Critical couplings of the finite-range well (1 − r⁴)², from Birman–Schwinger traces

In the continuum in three dimensions, H = −∇² − g v(r) (ħ = 1, mass ½), with v(r) = (1 − r⁴)² for r < 1 and v = 0 beyond. Bound states with ℓ = 0 appear at couplings g₁ < g₂ < …. Bound the first two from the sums Tₙ = Σⱼ gⱼ⁻ⁿ, then repeat for ℓ = 1 and for ℓ = 2.

Bounds are rounded outwards (lower ones down, upper ones up). Percentages come from the printed numbers.

At zero energy the radial function is f, with f″ + 2f′/r = −g v f and f(0) = 1. It joins 1/r at r = 1 when the Jost function D(g) = f(1) + f′(1) vanishes. In f = Σ(−g)ⁿfₙ, with f₀ = 1, the step from v fₙ to fₙ₊₁ turns r^p into r^(p+2)/((p + 2)(p + 3)). With D = Σ(−g)ⁿdₙ, so that dₙ₊₁ = ∫₀¹ r v fₙ dr:

v f₀ = 1 − 2r⁴ + r⁸
f₁ = r²/6 − r⁶/21 + r¹⁰/110
d₁ = 1/2 − 1/3 + 1/10 = 4/15 ≈ 0.2666667
v f₁ = r²/6 − 8r⁶/21 + 313r¹⁰/1155 − 76r¹⁴/1155 + r¹⁸/110
f₂ = r⁴/120 − r⁸/189 + 313r¹²/180180 − 19r¹⁶/78540 + r²⁰/46200
d₂ = 1/24 − 1/21 + 313/13860 − 19/4620 + 1/2200 = 899/69300 ≈ 0.01297258
d₃ ≈ 0.0002595883, d₄ ≈ 2.823411×10⁻⁶, d₅ ≈ 1.928048×10⁻⁸

Decimals are shown rounded, and later steps use unrounded values. D is the determinant Π(1 − g/gⱼ) of a positive kernel, so T₁ = d₁, T₂ = d₁T₁ − 2d₂, and so on by Newton's identities:

T₂ = 16/225 − 899/34650 = 313/6930 ≈ 0.04516595
T₃ = 626/51975 − 899/259875 + 10331779/13266878625 ≈ 0.009363661
T₄ ≈ 0.002496976 − 0.0005859190 + 0.00006922354 − 0.00001129364 ≈ 0.001968987
T₅ ≈ 0.0004146605

Positivity means Tₙ^(−1/n) < g₁ < Tₙ₋₁/Tₙ. By Bonferroni's inequalities, the first zero of D cut off at order n is a lower bound for odd n and an upper one for even n. A validated node count gives 4.74748764 < g₁ < 4.74748765, and brackets give each printed bound's relative error, from the middle of that interval.

n | Tₙ^(−1/n) | Tₙ₋₁/Tₙ | zero at order n
1 | 3.75 (21%) | none | 3.75 (21%)
2 | 4.705 (0.89%) | 5.91 (24%) | 4.94 (4.1%)
3 | 4.7444 (0.065%) | 4.824 (1.6%) | 4.7388 (0.18%)
4 | 4.74721 (0.0058%) | 4.7556 (0.17%) | 4.74778 (0.0062%)
5 | 4.747461 (0.00056%) | 4.74844 (0.020%) | 4.7474812 (0.00014%)

Four traces also define a 2×2 Ritz problem, (T₁ − gT₂)(T₃ − gT₄) = (T₂ − gT₃)², or g² − 81.51896g + 364.7306 = 0. Its roots G₁ ≈ 4.7511 and G₂ ≈ 76.768 give g₁ ≤ 4.7511, 2.2 times closer than T₃/T₄, and g₂ ≤ 76.8. Taking G₂⁻⁴ ≈ 2.88×10⁻⁸ out of T₄ raises that trace's bound from 4.747219 to g₁ ≥ 4.747236, which removes 6.3% of its error. Taking G₁⁻² ≈ 0.044301 out of T₂ gives g₂ ≥ 34.0, which is 13% below the node count's g₂ ≈ 38.910.

For ℓ = 1, the divisor is (p + 2)(p + 5) and D = f(1) + f′(1)/3:
v f₀ = 1 − 2r⁴ + r⁸
f₁ = r²/10 − r⁶/27 + r¹⁰/130
d₁ = 1/6 − 1/9 + 1/30 = 4/45 ≈ 0.08888889
v f₁ = r²/10 − 32r⁶/135 + 319r¹⁰/1755 − 92r¹⁴/1755 + r¹⁸/130
f₂ = r⁴/280 − 4r⁸/1485 + 319r¹²/315900 − 23r¹⁶/133380 + r²⁰/59800
d₂ = 1/120 − 4/405 + 319/63180 − 23/21060 + 1/7800 = 803/315900 ≈ 0.002541944
d₃ ≈ 0.00003572461, d₄ ≈ 2.981729×10⁻⁷
T₂ = 16/2025 − 803/157950 = 89/31590 ≈ 0.002817347
T₃ = 178/710775 − 803/3553875 + 1166284387/10882174928625 ≈ 0.0001316542
T₄ ≈ 0.0000117025914 − 7.1615380×10⁻⁶ + 3.1755209×10⁻⁶ − 1.1926917×10⁻⁶ ≈ 6.523883×10⁻⁶
Then g² − 199.5606g + 3595.348 = 0, so 19.787 ≤ g₁ ≤ 20.03 and, from T₂, 55.5 ≤ g₂ ≤ 180.

For ℓ = 2, the divisor is (p + 2)(p + 7) and D = f(1) + f′(1)/5:
v f₀ = 1 − 2r⁴ + r⁸
f₁ = r²/14 − r⁶/33 + r¹⁰/150
d₁ = 1/10 − 1/15 + 1/50 = 4/75 ≈ 0.05333333
v f₁ = r²/14 − 40r⁶/231 + 267r¹⁰/1925 − 12r¹⁴/275 + r¹⁸/150
f₂ = r⁴/504 − 5r⁸/3003 + 89r¹²/130900 − r¹⁶/7700 + r²⁰/75000
d₂ = 1/280 − 1/231 + 89/38500 − 3/5500 + 1/15000 = 207/192500 ≈ 0.001075325
d₃ ≈ 0.00001159771, d₄ ≈ 7.825926×10⁻⁸
T₂ = 16/5625 − 207/96250 = 601/866250 ≈ 0.0006937951
T₃ = 1202/32484375 − 69/1203125 + 32055307/921311015625 ≈ 0.00001444490
T₄ ≈ 7.7039466×10⁻⁷ − 7.4605498×10⁻⁷ + 6.1854479×10⁻⁷ − 3.1303705×10⁻⁷ ≈ 3.298474×10⁻⁷
Then g² − 374.9154g + 14315.16 = 0, so 41.73 ≤ g₁ ≤ 43.2 and, from T₂, 79 ≤ g₂ ≤ 332.

In these two cases node counts give g₁ ≈ 19.819 and 41.974, and g₂ ≈ 70.674 and 109.15, so g₂/g₁ goes from 8.20 to 3.57 and 2.60. Bargmann's 1/T₁ now falls short of g₁ by 43% and 55%, and T₂^(−1/2) by 4.9% and 9.6%. These intervals don't order the second ℓ = 0 level and the first ℓ = 2 level, which the node count puts at g ≈ 38.910 and 41.974.